The one-dimensional exponential model of H₄⁺

Three electrons on a continuous line repel by w(r) = exp(−r/3), in atomic units. Fixed nuclei of charges 1, 1, 1 and 1 at x = −3.75, −1.25, 1.25 and 3.75 attract each with v(x) = −exp(−|x + 3.75|/3) − exp(−|x + 1.25|/3) − exp(−|x − 1.25|/3) − exp(−|x − 3.75|/3). E is the lowest doublet, and E′ the second doublet. Nuclear repulsion is not included.

Bounds, including those on v, orbital energies and Onsager's cost, are rounded outwards (lower ones down, upper ones up). Gaps and the percentage recovered come from the printed numbers.

Cutting the line at ±12 with Neumann conditions can only lower E, and v ≥ −0.110 outside. With one, two or three electrons out there, their repulsion dropped and the rest bounded as below, the energy is at least −3.182 − 0.110 = −3.292, −1.847 − 2 × 0.110 = −2.067 or −3 × 0.110 = −0.330. So a lower bound for |x| < 12 holds on the whole line, up to −3.292.

At the nuclei, v(1.25) = −exp(−5/3) − exp(−5/6) − 1 − exp(−5/6) = −2.058 and v(3.75) = −exp(−2.5) − exp(−5/3) − exp(−5/6) − 1 = −1.706. Inside the cuts, orbitals 1 to 5 have energies of at least −1.847, −1.614, −1.360, −1.132, −0.826. Dropping w gives E ≥ −2 × 1.847 − 1.614 = −5.308.

Onsager: w is positive definite, so the three electrons with countercharges 0.6, 0.8, 0.8 and 0.6 at −3.75, −1.25, 1.25 and 3.75 have energy ≥ 0, self-terms included. In place of their repulsion, v becomes −0.4 exp(−|x + 3.75|/3) − 0.2 exp(−|x + 1.25|/3) − 0.2 exp(−|x − 1.25|/3) − 0.4 exp(−|x − 3.75|/3), at a cost of ½(3 + 0.6² + 0.8² + 0.8² + 0.6²)w(0) + 1.6w(2.5) + 0.96w(5) + 0.36w(7.5) ≤ 3.407. The new levels inside the cuts give E ≥ −2 × 0.480 − 0.392 − 3.407 = −4.759, recovering 44% of w's effect (about 1.26).

A preliminary trial state gives E ≤ −4.04. Bazley's inequality w ≥ P[P(w + c)⁻¹P]⁻¹P − c holds for any projection P and shift c > 0. If P keeps the orbital products with energy under the cutoff −4.04 + 3c, all others stay at or above −4.04, and a finite matrix gives the bound. Projected singly, the pairs in the orbitals (1,1,2), even or odd under exchange, would trade means for harmonic means:
pair | number | ⟨w⟩ | 1/⟨1/(w + 0.1)⟩ − 0.1
(1,1) even | 1 | 0.621 | 0.543
(1,2) odd | 1.5 | 0.504 − 0.132 ≈ 0.372 | 0.321
(1,2) even | 0.5 | 0.504 + 0.132 ≈ 0.636 | 0.560
First order is about −5.308 + 0.621 + 1.5 × 0.372 + 0.5 × 0.636 ≈ −3.811. The cutoff −3.74 keeps 41 doublets and gives −4.051. The best trial state's main configurations in the first eight orbitals have these uncertified weights.
orbitals | energy | in that matrix's lowest state | in the best trial state
(1,1,2) | −2 × 1.847 − 1.614 = −5.308 | 0.5821 | 0.5772
(1,2,3) | −1.847 − 1.614 − 1.360 = −4.821 | 0.2471 | 0.2485
(1,1,4) | −2 × 1.847 − 1.132 = −4.826 | 0.1215 | 0.1224
(1,3,4) | −1.847 − 1.360 − 1.132 = −4.339 | 0.0300 | 0.0307
(1,2,5) | −1.847 − 1.614 − 0.826 = −4.287 | 0.0076 | 0.0079
(2,3,3) | −1.614 − 2 × 1.360 = −4.334 | 0.0029 | 0.0031
(3,3,4) | −2 × 1.360 − 1.132 = −3.852 | 0.0016 | 0.0020
all others | – | 0.0072 | 0.0082

Rayleigh–Ritz with walls at ±12 gives upper bounds, and gaps are relative to w's effect, 1.26.
c | cutoff | Neumann states | lower | upper | gap | time
0.1 | −3.74 | 41 | −4.0507 | −4.0486 | 0.17% | 50 ms
0.3 | −3.14 | 100 | −4.0501 | −4.0489 | 0.095% | 60 ms
0.7 | −1.94 | 356 | −4.04960 | −4.04912 | 0.038% | 0.13 s
1.5 | 0.46 | 1548 | −4.04936 | −4.04920 | 0.013% | 1.6 s
So −4.04936 ≤ E ≤ −4.04920. The trial state has ⟨Σw⟩ ≈ 1.02 and largest natural occupations 1.856, 0.997, 0.136, 0.009, with 0.65, 0.85, 0.85 and 0.65 electrons nearest to x = −3.75, −1.25, 1.25 and 3.75.

The same method encloses the other state.
state | bound without w (inside the cuts) | main orbitals and weight | lower | upper | minus E
second doublet | −5.075 | (1,2,2), 46% | −3.96303 | −3.96281 | [0.08617, 0.08655]

Moving the four nuclei gives:
spacings | nuclear repulsion | that plus E | E′ − E
1.5, 1.5, 1.5 | 3w(1.5) + 2w(3) + w(4.5) = 2.7785 | [−2.22330, −2.22266] | [0.23057, 0.23180]
2, 2, 2 | 3w(2) + 2w(4) + w(6) = 2.2028 | [−2.28478, −2.28433] | [0.14281, 0.14364]
2.5, 2.5, 2.5 | 3w(2.5) + 2w(5) + w(7.5) = 1.763631 | [−2.28573, −2.28556] | [0.08617, 0.08655]
3, 3, 3 | 3w(3) + 2w(6) + w(9) = 1.4241 | [−2.26181, −2.26151] | [0.04992, 0.05045]
4, 4, 4 | 3w(4) + 2w(8) + w(12) = 0.9481 | [−2.19288, −2.19275] | [0.01404, 0.01427]
So along this path the total has a local minimum between (2, 2, 2) and (3, 3, 3).